Is there a complete gap above band 1 of a hexagonal lattice with plane group p6?

An atom in the infinite continuum has H = −∇² + V with

V = −0.8 [cos x + cos y + cos(x − y)] − 0.5 [cos(2x − y) + cos(x − 2y) + cos(x + y)] − 0.3 [cos(3x − 2y) + cos(2x + y) + cos(x − 3y)].

The coordinates are the phases bᵢ·r of the cell's reciprocal basis, so ∇² = ∂x² + ∂x∂y + ∂y², with energies in units of ħ²b₁²/2m. Reciprocal vectors G = (h, j) have integer entries, and |G|² = h² + hj + j². Bound Δ = min E₂(k) − max E₁(k), over the whole Brillouin zone of the primitive cell.

Bounds are rounded outwards (lower ones down, upper ones up), and squared distances are rounded up. Percentages and bounds on Δ come from the printed numbers, unless marked “before rounding” or “by slope”.

Term by term, V ≥ v = −(0.8×3 + 0.5×3 + 0.3×3) = −4.8.

Symmetry and time reversal leave 1/6 of the zone, a triangle with corners Γ = (0, 0), K′ = (2/3, −1/3) and K = (1/3, 1/3), where |k|² ≤ 1/3. Plane waves up to a cutoff give upper bounds. On the rest H(k) ≥ d(G) = (|G| − |k|max)² − 4.8. If every d exceeds 0.5, subtracting Σ V|G⟩⟨G|V/(d − 0.5) over them (Schur) gives a lower matrix, whose levels below 0.5 are lower bounds at every k. Where a coarse search puts the edges, the two matrices give:

G² up to | waves | least d | E₁ at K′ | E₂ at M = (1/2, 0)
3 | 13 | (√4 − 0.577)² − 4.8 ≈ −2.8 | ≤ −1.35, no lower bound | ≤ 0.49, no lower bound
4 | 19 | (√7 − 0.577)² − 4.8 ≈ −0.5 | ≤ −1.60, no lower bound | ≤ 0.38, no lower bound
13 | 55 | (√16 − 0.577)² − 4.8 ≈ 6.9 | [−1.7926, −1.7843] | [0.2688, 0.2746]
27 | 97 | (√28 − 0.577)² − 4.8 ≈ 17.4 | [−1.78859, −1.78844] | [0.27119, 0.27131]

With 97 waves, the symmetry points and corners show that Δ ≤ 0.28 + 1.79 = 2.07:

k | levels for V = 0 | E₁ | E₂
Γ | 0, 1 (×6) | [−1.79, −1.78] | [0.40, 0.41]
M = (1/2, 0) | 1/4 (×2) | [−1.79, −1.78] | [0.27, 0.28]
K′ | 1/3 (×3) | [−1.79, −1.78] | [0.31, 0.32]

In between, use that H(k) − |k|² is affine in k. Cut the domain into six cells and freeze the lowest state of each centre. Its energy is at least E₁ and convex in k, so the corners prove E₁ ≤ −1.75:

corners | top Ritz value there
Γ, (1/3, −1/6), (1/6, 1/6) | −1.76, −1.76, −1.76
(1/6, 1/6), (1/3, −1/6), (1/3, 1/12) | −1.77, −1.75, −1.77
(1/6, 1/6), (1/3, 1/12), K | −1.77, −1.77, −1.75
(1/3, −1/6), (1/2, 0), (1/3, 1/12) | −1.75, −1.77, −1.77
(1/3, −1/6), K′, (1/2, 0) | −1.76, −1.76, −1.76
(1/3, 1/12), (1/2, 0), K | −1.77, −1.77, −1.75

For E₂, cut the domain afresh, and in each cell add to the lower matrix a large multiple of the projector on the centre's lowest state. That has rank one, so the least eigenvalue μ is still at most E₂. For any point c, μ − |k − c|² is concave in k, so its least value at the corners bounds the whole cell. With rounded entries this gives E₂ ≥ 0.24:

corners | μ there | c | squared distance to c | least difference
Γ, (1/3, −1/6), (1/6, 1/6) | 0.38, 0.29, 0.29 | (0.25, 0) | 0.07, 0.03, 0.03 | 0.26
(1/6, 1/6), (1/3, −1/6), (1/3, 1/12) | 0.31, 0.31, 0.27 | (0.33, 0.04) | 0.03, 0.05, 0.01 | 0.26
(1/6, 1/6), (1/3, 1/12), K | 0.30, 0.28, 0.28 | (0.33, 0.21) | 0.04, 0.02, 0.02 | 0.26
(1/3, −1/6), (1/2, 0), (1/3, 1/12) | 0.31, 0.25, 0.28 | (0.48, −0.02) | 0.07, 0.01, 0.02 | 0.24
(1/3, −1/6), K′, (1/2, 0) | 0.29, 0.28, 0.26 | (0.52, −0.13) | 0.05, 0.04, 0.02 | 0.24
(1/3, 1/12), (1/2, 0), K | 0.27, 0.26, 0.28 | (0.44, 0.13) | 0.02, 0.02, 0.04 | 0.24

Conversely, E₁ ≥ −1.78859 at K and E₂ ≤ 0.27131 at M = (1/2, 0), so Δ ≤ 2.05990. The slack is the distance to that, as a share of its size. Now bisect the worst cell repeatedly, each half keeping its parent's bound if that is better. Here the corner values and distances aren't rounded. For comparison, the last column uses only that √(E + 4.8) has slope at most 1 in k, with at least as many cells.

cells | max E₁ ≤ | min E₂ ≥ | Δ ≥ | slack | time | Δ ≥, by slope
1 + 1 | −1.67 | 0.13 | 1.80 | 13% | 10 ms | −0.58
6 + 6 | −1.758 | 0.251 | 2.009 | 2.5% | 81 ms | 0.68
24 + 24 | −1.7808 | 0.2703 | 2.0511 | 0.43% | 0.3 s | 1.37
100 + 100 | −1.7866 | 0.2711 | 2.0577 | 0.11% | 1.3 s | 1.71
400 + 100 | −1.78807 | 0.27119 | 2.05926 | 0.031% | 2.7 s | 1.89

So 2.05926 ≤ Δ ≤ 2.05990, and the gap is complete. Before rounding, the cutoff's uncertainty in the two levels behind the upper bound makes up 39% of this interval. The cells that could still hold the edges are too spread out to locate them.

The same proof at other depths gives:

V scaled by | max E₁ | min E₂ | Δ
0.25 | [0.03, 0.04] | [0.33, 0.34] | [0.29, 0.31]
0.5 | [−0.46, −0.45] | [0.38, 0.39] | [0.83, 0.85]
0.75 | [−1.09, −1.07] | [0.38, 0.39] | [1.45, 1.48]
1 | [−1.78859, −1.78807] | [0.27119, 0.27131] | [2.05926, 2.05990]